Proving the ground-state spin of a dimer of edge-sharing t₂g ions with four electrons as the crystal field varies

The cluster has six orbitals and four electrons, with model parameters in eV:
- ion A: orbitals xz, yz and xy at ε = 0; U = 2, J = 0.3
- ion B: orbitals xz, yz and xy at ε = −2; U = 2, J = 0.3
Each atom has Σ εᵢnᵢ + U Σ nᵢ↑nᵢ↓, plus Kanamori's (U − 5J/2)nᵢnⱼ − 2J Sᵢ·Sⱼ + J(c†ᵢ↑c†ᵢ↓cⱼ↓cⱼ↑ + h.c.) for each pair of its orbitals. The hopping −t Σσ (c†ᵢσ cⱼσ + h.c.) has t = 0.4 for A(xy)–B(xy); t = −0.2 for A(xz)–B(yz) and A(yz)–B(xz).

Let H(λ) be this Hamiltonian with λ eV added to the levels of A(xy) and B(xy). E(S) is the finite model's lowest energy with four electrons and total spin S. Which spin is lowest at each point of 0 ≤ λ ≤ 1.5?

Lower bounds are rounded down (after a tiny safety margin that can shift even round values), intervals where the spin is proved are rounded inwards, and those that contain a crossing outwards. Percentages come from the printed intervals.

Values on a grid prove nothing in between, but each E is a minimum of functions linear in λ, and so is concave. It therefore lies above the chord through any two lower bounds, between their points, and below the straight line ⟨H(λ)⟩ of any one trial state, whose slope is that state's occupation of the raised orbitals. The lower bounds below come from verified Cholesky factorizations (the numbers of multiplets are 105 for S = 0 and 105 for S = 1; 0.1 s in all), and the lines from the lowest state at each point, rounded upwards.

λ | E(0) ≥ | line above E(0) | E(1) ≥ | line above E(1) | other spins ≥
0 | −2.4488 | −2.4487 + 1.9505λ | −2.9740 | −2.9739 + 1.9957λ | −2.8891
0.5 | −2.1178 | −2.1438 + 0.0524λ | −2.4052 | −2.9053 + 1.0004λ | −2.3891
0.82 | −2.1077 | −2.1233 + 0.0193λ | −2.0851 | −2.9052 + 1.0003λ | −2.0691
1 | −2.1048 | −2.1178 + 0.0132λ | −1.9936 | −2.0031 + 0.0096λ | −1.8891
1.5 | −2.1004 | −2.1094 + 0.0061λ | −1.9904 | −1.9968 + 0.0044λ | −1.8001

The lines above E(0) from λ = 1 and 1.5 meet at λ ≈ 1.183, at a height of −2.1022. The nearest rival chord, under E(1), is at −1.9924 there and clears both ends too, so S = 0 on that whole interval. Between λ = 0.5 and 0.82, the chord under E(0) minus the line −2.9053 + 1.0004λ above E(1) goes from 0.2873 to −0.022728, which gives S = 1 from 0.5 up to 0.7965. Between λ = 0.82 and 0.5, the chord under E(1) minus the line −2.1233 + 0.0193λ above E(0) goes from 0.022374 to −0.29155, which gives S = 0 from 0.82 down to 0.7972. The points were chosen one at a time, each near the middle of a long stretch that was still open. Using every interval's chords and the lines from its two ends, they decide this much:

point added | proved | share of the range left open
0 and 1.5 | S = 1 on (0, 0.06); S = 0 on (1.34, 1.5) | 85%
1 | S = 1 on (0, 0.08); S = 0 on (0.89, 1.5) | 54%
0.5 | S = 1 on (0, 0.79); S = 0 on (0.87, 1.5) | 5.3%
0.82 | S = 1 on (0, 0.7965); S = 0 on (0.7972, 1.5) | 0.047%

The triplet and the singlet cross somewhere in 0.7965 ≤ λ ≤ 0.7972. At λ = 0.82 their lines' slopes are 1.0003 and 0.0193, so raising λ favours the singlet.